Anharmonic zero-point energy of BrPS

In dimensionless normal coordinates q ∈ ℝ³, without rotational and Coriolis terms, model BrPS by H = Σωᵢ(pᵢ² + qᵢ²)/2 + V₃ + V₄ + 0.006Σqᵢ⁶, with pᵢ = −i∂ᵢ. In cm⁻¹, ω₁ = 725 (P–S stretch), ω₂ = 357 (P–Br stretch) and ω₃ = 178 (bend), and

V₃ = −33q₁³ + 4q₁²q₂ + 13q₁q₂² − 18q₁q₂q₃ + 9.7q₁q₃² − 14q₂³ − 11q₂²q₃ − 3.2q₂q₃² − 3.3q₃³,
V₄ = 1.9q₁⁴ − 1.6q₁²q₂² + 3.9q₁²q₂q₃ − 2.2q₁²q₃² + 0.84q₂⁴ + 0.69q₂²q₃² + 0.16q₃⁴.

These are the leading terms, rounded, of a fit to B3LYP/def2-TZVPP gradients, and the sextic wall is added by hand. Bound the lowest eigenvalue E. All claims are about this model, not about experiment.

Bounds, including any figure marked "at least", are rounded outwards (lower ones down, upper ones up), and the threshold for t is rounded up. Widths and percentages come from the printed numbers.

The wall is needed. Without it, the potential along q = t(1, 0, 1) is 451.5t² − 26.6t³ − 0.14t⁴, negative beyond t = 15.7, so a wave packet moved out there has arbitrarily low energy.

The harmonic ground state has energy 630, plus ¾(1.9 + 0.84 + 0.16) + ¼(−1.6 − 2.2 + 0.69) = 1.3975 from V₄ and 0.03375 from the wall. So E ≤ 631.43125. At second order, V₃'s mean slopes lower this by 38.15²/1450 + 20.6²/714 + 10.45²/356 = 1.905, and its three-quantum states by 0.651 (0.376 from q₁³). The result, 628.875, is no bound.

For polynomials Wᵢ(q), ‖(∂ᵢ + Wᵢ)ψ‖² ≥ 0 says that pᵢ² ≥ ∂ᵢWᵢ − Wᵢ². So E ≥ L if the potential plus Σωᵢ(∂ᵢWᵢ − Wᵢ²)/2 − L is a sum of squares. A semidefinite program finds W and a Gram matrix of size 20, which are then made exact and checked. The slack is the distance from L to the best upper bound, 628.9009, relative to the 2.53 by which the harmonic state lies above that.

terms in Wᵢ | coefficients | L | slack | time
linear | 12 | 416.3 | 8400% | 100 ms
linear, and qᵢ², qᵢ³ | 18 | 587.8 | 1620% | 100 ms
any quadratic (without qᵢ³) | 30 | 523.9 | 4150% | 100 ms
cubic in qᵢ and one other mode | 48 | 621.0 | 312% | 100 ms
any cubic | 60 | 628.803 | 3.9% | 200 ms

Ritz's method gives E ≤ 629.542 with up to 2 quanta (10 states), 628.9023 with up to 4 quanta (35 states), 628.9010 with up to 6 quanta (84 states) and 628.9009 with up to 14 quanta (680 states).

The last certificate's largest terms are

W₁ ≈ 0.999q₁ − 0.045q₁² − 0.039 − 0.013q₂q₃ + 0.009q₂²
W₂ ≈ 1.001q₂ − 0.039q₂² − 0.037 − 0.024q₂q₃ + 0.017q₁q₂
W₃ ≈ 0.998q₃ − 0.042 + 0.02q₁q₃ − 0.018q₃² − 0.016q₁q₂

To first order, −33q₁³ calls for 3·(−33)/2175 = −0.046 as the coefficient of q₁² in W₁; the optimum has −0.045. The dual program is a relaxation: it minimizes the energy over moments of q that obey just these inequalities. The next table gives the fall in L when one Wᵢ alone is kept linear, and uncertified moments for linear W / cubic W / the best Ritz state.

mode | loss | ⟨q⟩ | ⟨q²⟩ | ⟨q⁴⟩
1 (725) | 82 | 0.001 / 0.053 / 0.052 | 0.713 / 0.506 / 0.506 | 90.29 / 0.67 / 0.77
2 (357) | 28 | −0.008 / 0.057 / 0.057 | 0.817 / 0.506 / 0.506 | 51.65 / 0.73 / 0.77
3 (178) | 5.2 | 0.078 / 0.059 / 0.059 | 1.044 / 0.506 / 0.506 | 112.61 / 0.77 / 0.77

Of the first row's slack, the second row (one-mode terms) removes 81%, and the fourth (those and pairs of modes) 96%. For this model of BrPS, 628.803 ≤ E ≤ 628.9009, a width of 0.016% of E. The harmonic value 630 is too high by at least 1.0, and the second-order one is not excluded. With the wall raised from 0.006, the same methods give [628.889, 628.973] (width 0.084) at 0.018 and [629.05, 629.22] (width 0.17) at 0.06.

Gaps and ratios use the printed bounds unless stated. Intermediate decimals and uncertified values are each rounded from full precision. The final lower bound is the row 'any cubic', and needs its whole certificate, not just the terms printed.